Delsarte–Yudin and Cohn–Woo three-point bounds for 12 particles on the sphere S⁶ with the logarithmic repulsion −ln r

N = 12 classical particles lie on the unit sphere in ℝ⁷, and r is the chord between two. The energy E sums −ln r over all 66 pairs, and E₀ is its minimum.

Bounds are rounded outwards (lower ones down, upper ones up). The percentages that pairs and triples leave or close come from the printed bounds.

With t = x·y = 1 − r²/2, a pair has f(t) = −½ ln(2 − 2t). The zonal polynomials of S⁶ are P₁ = t, P₂ = (7t² − 1)/6, P₃ = (3t³ − t)/2, P₄ = (33t⁴ − 18t² + 1)/16, … By the addition theorem, each structure factor S_k = 1 + (1/6) Σ_pairs P_k(t) is a sum of squares. For h = Σ c_k P_k,
E = 72 c₀ − 6 h(1) + Σ_pairs (f − h) + 6 Σ_(k≥1) c_k S_k,
so E₀ ≥ 72 c₀ − 6 h(1) if h ≤ f and c₁, c₂, … ≥ 0.

Where should h touch f? The uniform moments are ⟨t^j⟩ = 0, 1/7, 0, … If S₁ to S_m vanished, a particle's 11 partners would have Σ t^j = 12⟨t^j⟩ − 1 = −1, 5/7, −1, … up to j = m. Rule m, the Gauss or Radau quadrature for these sums, puts w partners at each root t of a polynomial. As f's derivatives are nonnegative, its Hermite interpolant there is an h ≤ f. Each has c_k ≥ 0, and proves E₀ ≥ 6 Σ w f. The last column is the rule's own 1 + Σ w P_(m+1)(t), which no real configuration can make negative. All entries are calculated from the unrounded t and w.
m | polynomial | t (w) | f(t) | lower bound | S_(m+1)
1 | 11t + 1 | −1/11 (11) | −0.3901 | −25.746 | −0.73
2 | (t + 1)(35t + 1) | −1 (0.71), −1/35 (10.29) | −0.6931, −0.3607 | −25.2117 | 0.44
At m = 3, 14t² + 21t + 1 has a root outside (−1, 1). Rule 2 has S₄ = 2.3, S₅ = 0.20, S₆ = 1.4, S₇ = 0.36, S₈ = 1.9, and nothing negative up to k = 14, so by duality those degrees add nothing.

For an explicit h of degree 2, round the nodes to −1, 0, 0 (doubled where h is tangent). Calculated unrounded and shown to 6 decimals, f's divided differences are
order 0: −0.693147, −0.346574, −0.346574
order 1: 0.346574, 0.5
order 2: 0.153426
h = −0.693147 + 0.346574(t + 1) + 0.153426(t + 1)t
= −0.346574 + 0.5t + 0.153426t²
= −0.324656 + 0.5 P₁ + 0.131508 P₂.
Here f − h = (t + 1)t² f⁽³⁾(ξ)/6 ≥ 0, h(1) = 0.30685 and E₀ ≥ −25.217.

Could real particles follow rule 2? Call its shells A, B. The polynomials ℓ_a = Σ ℓ_ak P_k that are 1 on shell a and 0 on the others are −0.0294 − 1.0294 P₁, 1.0294 + 1.0294 P₁. Sums of their products would be uniform averages, so a pair in shell c, at t, would carry 12 Σ ℓ_ak ℓ_bk P_k(t)/n_k − ℓ_a(1)δ_bc − ℓ_b(1)δ_ac triangles with the other sides a and b, where n_k = 1, 7 counts harmonics. The table uses the unrounded t and ℓ.
ab on c | Gram determinant | count
AA on A | −4 | 0.311
AB on A | −1.058 | −0.606
BB on A | −0.003 | 10.9
AA on B | −1.058 | −0.042
AB on B | −0.003 | 0.747
BB on B | 0.998 | 8.547
The count is negative for AB on A and AA on B. The count is positive, although a negative determinant forbids the triangle, for AA on A, BB on A and AB on B.

For three distinct particles x, y, z let u = x·y, v = x·z, p = y·z − uv and q = (1 − u²)(1 − v²). The zonal polynomials of the azimuths about x become Q₀ = 1, Q₁ = p, Q₂ = (6p² − q)/5, Q₃ = (8p³ − 3pq)/5, Q₄ = (80p⁴ − 48p²q + 3q²)/35, Q₅ = (24p⁵ − 20p³q + 3pq²)/7, … Averaged over triples, M_k[i, j] = 10⟨u^i v^j Q_k⟩ + ⟨u^(i+j) (1 − u²)^k⟩ is positive semidefinite, by the same addition theorem, and the Gram determinant requires q ≥ p². A semidefinite program adds this up to total degree D, and interval arithmetic verifies its bound.
D | moments | nearest shells t (w) with w > 0.06, uncertified | lower bound | seconds
4 | 10 | −1 (0.7), −0.09 (3.2), −0.002 (7.1) | −25.1876 | 0.07
6 | 22 | −0.92 (0.8), −0.09 (2.5), 0 (7.7) | −25.1683 | 0.2
8 | 40 | −1 (0.6), −0.39 (1.1), 0 (9.3) | −25.1510 | 0.2
10 | 66 | −1 (0.6), −0.39 (1.1), 0 (9.3) | no gain | 0.3
12 | 101 | −1 (0.6), −0.39 (1.1), 0 (9.3) | no gain | 0.8

The best of 1000 numerical descents has, numerically, 2 kinds of site (6 + 6). Its pairs lie at t = −1 (×3), −1/2 (×6), 0 (×57), where f = −0.6931, −0.5493, −0.3466. Its verified energy gives −25.1510 ≤ E₀ ≤ −25.1299. Random positions average −19.898, so the correlation energy (the amount that the upper bound saves) is 5.232. Pairs alone leave 1.6% of the correlation energy. Triples close 29.5% of that at D = 4, 53.1% at D = 6, 74.2% at D = 8, 74.2% at D = 10 and 74.2% at D = 12, leaving 0.40%.

At D = 6 the gain over pairs (uncertified) falls to 14% without M₁ and 22% without M₂. It stays above 95% without any one of q ≥ p², M₀ and M₃. At D = 12, S₁ to S₄ are 0, 0.023, 0.56, 2.1 in the relaxed optimum (where 0 means under 10⁻⁴) and 0, 0.042, 0.56, 2.0 in the trial. On the trial, the certificate's slack comes from M₂ (97%) and smaller terms (3%). No pair's slack can exceed the gap, so interval bounds on it show that a ground state has every r ≥ 0.98.